Two-sided bounds on the three lowest D° levels of charges −2, −1, +6 with masses 1, 1, ∞

Particles 1, 2 and 3 have charges −2, −1, +6 and masses 1, 1, ∞, and move in continuous space. With ħ = 1,
H = p₁²/2 + p₂²/2 − 12/r₁ − 6/r₂ + 2/r₁₂,
where r₁ and r₂ are measured from particle 3.
The D° sector has L = 2 and odd parity. It has no s orbitals, so its continuum starts at E∞ = −18, the 2p energy of the pair (1, 3). Enclose its lowest levels E₁ ≤ E₂ ≤ E₃, relative to the binding energies Bₖ = E∞ − Eₖ.

Bounds and the final ranges are rounded outwards (lower ends down, upper ends up). Gaps, shortfalls and percentages in the text come from the printed numbers, unless stated otherwise.

Dropping the repulsion. Removing the positive term 2/r₁₂ lowers every level and leaves the hydrogenic energies −72/n₁² − 18/n₂², of which those with both particles above 2p lie in the continuum. So E₁ ≥ −20.0000 (2p3d), E₂ ≥ −19.1250 (2p4d), E₃ ≥ −18.7200 (2p5d) and E₄ ≥ −18.5000 (2p6d). Particle 1's orbital is named first, and the two are coupled to L = 2. The radial functions begin 2p ∝ r₁ exp(−6r₁), 3d ∝ r₂² exp(−2r₂), 4d ∝ r₂²(1 − 0.5r₂) exp(−1.5r₂), 5d ∝ r₂²(1 − 0.8r₂ + 0.137r₂²) exp(−1.2r₂) and 6d ∝ r₂²(1 − r₂ + (2/7)r₂² − (1/42)r₂³) exp(−r₂).

Bazley's projection. Part of the repulsion can be put back: summed over the lowest j of these states, Cauchy–Schwarz gives 1/r₁₂ ≥ Σ |m⟩(D⁻¹)ₘₙ⟨n| with Dₘₙ = ⟨m|r₁₂|n⟩. For 2p3d, 2p4d, 2p5d and 2p6d,
D ≈ [1.80, −0.551, −0.214, −0.125; −0.551, 3.53, −1.02, −0.399; −0.214, −1.02, 5.77, −1.58; −0.125, −0.399, −1.58, 8.51],
2D⁻¹ ≈ [1.19, 0.219, 0.0954, 0.0455; 0.219, 0.648, 0.139, 0.0594; 0.0954, 0.139, 0.397, 0.0816; 0.0455, 0.0594, 0.0816, 0.254],
whose diagonal keeps 92%, 89%, 84% and 77% of their mean repulsions 1.29, 0.732, 0.471 and 0.328. Adding such a matrix, unrounded, to the j energies and diagonalizing gives the bounds below, for some of the j tried. States left out keep their energies, and are named in brackets where they set a bound.
j | up to | E₁ ≥ | E₂ ≥ | E₃ ≥ | E₄ ≥
1 | 2p3d | −19.1250 (2p4d) | −18.8916 | −18.7200 (2p5d) | −18.5000 (2p6d)
2 | 2p4d | −18.9206 | −18.7200 (2p5d) | −18.5000 (2p6d) | −18.4458
3 | 2p5d | −18.9202 | −18.5140 | −18.5000 (2p6d) | −18.3674 (2p7d)
4 | 2p6d | −18.9198 | −18.5140 | −18.3674 (2p7d) | −18.3272
5 | 2p7d | −18.9196 | −18.5139 | −18.3273 | −18.2813 (2p8d)
6 | 2p8d | −18.9194 | −18.5139 | −18.3273 | −18.2265
14 | 2p16d | −18.9190 | −18.5136 | −18.3273 | −18.2265

Temple and Lehmann. Take the bound on E₄ as ρ = −18.2265. No level lies between E₃ and ρ, so (H − E₃)(H + 18.2265) ≥ 0. Any ψ with ⟨H⟩ < −18.2265 and variance σ² then gives E₃ ≥ ⟨H⟩ − σ²/(−18.2265 − ⟨H⟩). Temple's bound uses the third Rayleigh–Ritz function, and Lehmann's the function that maximizes the right-hand side, among
ψ = [Aw₂P(Ω) + Aw₁P(Ω − 2)] exp(−6r₁ − 0.62r₂) + [Aw₂P(Ω − 1) + Aw₁P(Ω − 2)] exp(−6.9r₁ − 6.9r₂),
where wⱼ = xⱼ + iyⱼ, A = w₁z₂ − z₁w₂, and each P(n) is any polynomial of degree n in r₁, r₂, r₁₂ (absent for n < 0). For φ = Aw₂ exp(−6r₁ − 0.62r₂), with θᵢ the angle at particle i,
Hφ/φ ≈ −18.1922 − 4.14/r₂ + 2/r₁₂,
[H, r₁₂]φ/φ ≈ −5/r₁₂ + 6 cos θ₁ + 0.62 cos θ₂ + w₁/(w₂r₁₂),
so a factor 1 + 0.5r₁₂ cancels φ's pole at r₁₂ = 0. The table gives the Ritz upper bound, that function's variance, the two lower bounds, and the gap from Lehmann to Ritz.
Ω | terms | Ritz | σ² | Temple | Lehmann | gap/B₃ | seconds
1 | 5 | −6.50 | 29.5 | – | – | – | 0.02
2 | 16 | −18.291 | 0.00982 | −18.45 | −18.334 | 0.13 | 0.05
3 | 38 | −18.314 | 0.0150 | −18.49 | −18.329 | 0.046 | 0.1
4 | 75 | −18.3217 | 0.00786 | −18.405 | −18.3277 | 0.019 | 0.3
5 | 131 | −18.3230 | 0.00182 | −18.342 | −18.3256 | 0.0080 | 0.9
6 | 210 | −18.32317 | 3.28e-4 | −18.3266 | −18.32402 | 0.0026 | 2
Up to Ω = 1 the Ritz value exceeds −18.2265, so no lower bound is given. Interval arithmetic certifies −18.32402 ≤ E₃ ≤ −18.32317, and the upper bound gives the scale B₃ ≈ 0.3232.

A certificate of 10 terms:
ψ = (1 + 0.77r₂ + 0.039r₁₂ − 0.5r₂² − 0.014r₂r₁₂ + 0.053r₂³ + 0.0012r₂²r₁₂) Aw₂ exp(−6r₁ − 0.62r₂) + (21r₂² + 24r₁r₂ + 24r₂r₁₂) Aw₂ exp(−6.9r₁ − 6.9r₂)
has ⟨H⟩ ≈ −18.27142 and σ² ≈ 0.002594. Subtracting 0.002594/0.04492 gives E₃ ≥ −18.3292, which is 0.019 B₃ short of the upper bound. Refitting without each term in turn, with unrounded coefficients, multiplies the shortfall by 1.0, 1.0, 1.0, 1.2, 1.1, 1.8, 1.1, 1.0, 1.0, 1.0. With so few terms the bound is still weaker than Bazley's −18.3273.

Where the slack in E₃ is. By quadrature, each range of the larger distance holds these shares of the Ritz function's probability and variance:
max(r₁, r₂) | probability at Ω = 4 | σ² at Ω = 2 | σ² at Ω = 4
below 0.2 | < 0.1% | 7.9% | 23.1%
0.2 to 1 | 0.6% | 48.6% | 54.5%
1 to 9 | 48.1% | 38.4% | 20.1%
9 to 20 | 51.1% | 4.9% | 1.7%
above 20 | 0.2% | 0.2% | 0.6%

Level 2. The lower bound on E₃, rounded down, now serves as ρ = −18.325, with
ψ = [Aw₂P(Ω) + Aw₁P(Ω − 2)] exp(−6r₁ − 1.3r₂) + [Aw₂P(Ω − 1) + Aw₁P(Ω − 2)] exp(−6.9r₁ − 6.9r₂). Its first term has Hφ/φ ≈ −18.845 − 2.1/r₂ + 2/r₁₂.
Ω | terms | Ritz | σ² | Temple | Lehmann | gap/B₂ | seconds
1 | 5 | −18.42 | 0.111 | −19.6 | −18.92 | 0.99 | 0.02
2 | 16 | −18.498 | 0.0268 | −18.66 | −18.543 | 0.089 | 0.07
3 | 38 | −18.5056 | 0.00370 | −18.527 | −18.5103 | 0.0093 | 0.1
4 | 75 | −18.50621 | 3.73e-4 | −18.5083 | −18.50680 | 0.0012 | 0.3
5 | 131 | −18.506242 | 3.03e-5 | −18.50641 | −18.506299 | 1.1e-4 | 0.8
6 | 210 | −18.5062434 | 1.96e-6 | −18.506255 | −18.5062481 | 9.3e-6 | 2
At Ω = 2, by the unrounded values, Lehmann gives up about 0.0026 in ⟨H⟩ to cut σ² from 0.0268 to 0.00789. So −18.5062481 ≤ E₂ ≤ −18.5062434, and the upper bound gives the scale B₂ ≈ 0.5062.

A certificate of 9 terms:
ψ = (1 − 0.18r₂ + 0.11r₁₂ − 0.018r₁r₂ + 0.018r₁r₁₂ − 0.03r₁₂² − 0.025r₂³ + 0.0021r₁₂³) Aw₂ exp(−6r₁ − 1.3r₂) + (4.3r₂r₁₂) Aw₂ exp(−6.9r₁ − 6.9r₂)
has ⟨H⟩ ≈ −18.5043 and σ² ≈ 0.00304. Subtracting 0.00304/0.1793 gives E₂ ≥ −18.522, which is 0.031 B₂ short of the upper bound. Refitted without each term in turn, the shortfall grows by factors of 7.3, 1.6, 2.0, 1.1, 1.1, 1.6, 28, 1.3, 1.4. With so few terms the bound is still weaker than Bazley's −18.5136.

Lehmann's bound on E₂ at Ω = 4, with other proved values of ρ, each rounded down, and its shortfall from the upper bound −18.5062434:
level that ρ bounds, and how | ρ | E₂ ≥ | shortfall/B₂
E₃, Bazley, j = 2 | −18.5 | −18.525 | 0.037
E₃, Bazley, j = 14 | −18.328 | −18.50681 | 0.0011
E₃, as above | −18.325 | −18.50680 | 0.0011
Lehmann's method can also skip a level. Bazley gives E₄ ≥ −18.227, and if (H − E)(H + 18.227) is negative on a two-dimensional space, then two levels lie in between, so E₂ > E. At Ω = 4 that gives E₂ ≥ −18.50662, and cuts the shortfall from 0.0011 to 7.4e-4 B₂.

Level 1. The lower bound on E₂, rounded down, now serves as ρ = −18.507, with
ψ = [Aw₂P(Ω) + Aw₁P(Ω − 2)] exp(−6r₁ − 2.3r₂) + [Aw₂P(Ω − 1) + Aw₁P(Ω − 2)] exp(−6.9r₁ − 6.9r₂). Its first term has Hφ/φ ≈ −20.645 + 0.9/r₂ + 2/r₁₂.
Ω | terms | Ritz | σ² | Temple | Lehmann | gap/B₁ | seconds
0 | 1 | −18.48 | 0.887 | – | – | – | 0.01
1 | 5 | −18.829 | 0.304 | −19.78 | −19.12 | 0.32 | 0.02
2 | 16 | −18.891 | 0.0864 | −19.12 | −18.917 | 0.029 | 0.07
3 | 38 | −18.9022 | 0.0175 | −18.947 | −18.9048 | 0.0029 | 0.2
4 | 75 | −18.90360 | 0.00249 | −18.9099 | −18.90385 | 2.8e-4 | 0.4
5 | 131 | −18.903749 | 2.69e-4 | −18.90443 | −18.903769 | 2.2e-5 | 0.9
6 | 210 | −18.9037614 | 2.41e-5 | −18.903823 | −18.9037629 | 1.7e-6 | 3
Up to Ω = 0 the Ritz value exceeds −18.507, so no lower bound is given. At Ω = 2, by the unrounded values, Lehmann gives up about 0.011 in ⟨H⟩ to cut σ² from 0.0864 to 0.0133. So −18.9037629 ≤ E₁ ≤ −18.9037614, and the upper bound gives the scale B₁ ≈ 0.9038.

A certificate of 8 terms:
ψ = (r₂ + 0.051r₁₂ − 0.47r₂² − 0.087r₁r₂ + 0.082r₁r₁₂ + 0.23r₂³) Aw₂ exp(−6r₁ − 2.3r₂) + (0.59 + 2.4r₁r₂) Aw₂ exp(−6.9r₁ − 6.9r₂)
has ⟨H⟩ ≈ −18.89971 and σ² ≈ 0.00508. Subtracting 0.00508/0.39271 gives E₁ ≥ −18.9127, which is 0.0099 B₁ short of the upper bound. Refitted without each term in turn, the shortfall grows by factors of 25, 2.0, 5.8, 1.7, 1.7, 13, 3.7, 1.7.

Uncertified moments of three trial functions for E₁, where a cusp is the mean logarithmic slope of ψ/A at contact:
function | Ritz, Ω = 2 | Lehmann, Ω = 2 | Ritz, Ω = 6
⟨r₁⟩ | 0.4174 | 0.4173 | 0.4172
⟨r₂⟩ | 2.381 | 2.207 | 2.569
⟨r₁₂⟩ | 2.424 | 2.253 | 2.610
⟨1/r₁₂⟩ | 0.4703 | 0.5055 | 0.4473
cusp in r₁ (Kato's value: −6) | −5.995 | −5.998 | −6.000

Bazley's slack. At j = 14, with an eigenvector of about 0.899 2p3d − 0.434 2p4d − 0.045 2p5d − 0.023 2p6d + …, the bound E₁ ≥ −18.9190 falls short of the best upper bound by 0.017 B₁. By the unrounded bounds, adding the single state 3p3d recovers 2.6% of the shortfall, 3d3p 4.5%, 3p4d 0.051%, 3d4p 0.0032%, 3d4f 14% and 4p3d 0.23%. These gains needn't add, and these states together recover 21%.

What follows. Far out, particle 2 feels −4/r, so B = 8/ν² defines an effective quantum number ν. The last 3 columns show how far each lower bound falls short of the best upper one, divided by that level's scale.
k | Bₖ | ν | no repulsion | Bazley | Lehmann
1 | 0.9037614 to 0.9037629 | 2.975 to 2.976 | 1.2 | 0.017 | 1.7e-6
2 | 0.5062434 to 0.5062481 | 3.975 to 3.976 | 1.2 | 0.015 | 9.3e-6
3 | 0.32317 to 0.32402 | 4.968 to 4.976 | 1.2 | 0.013 | 0.0026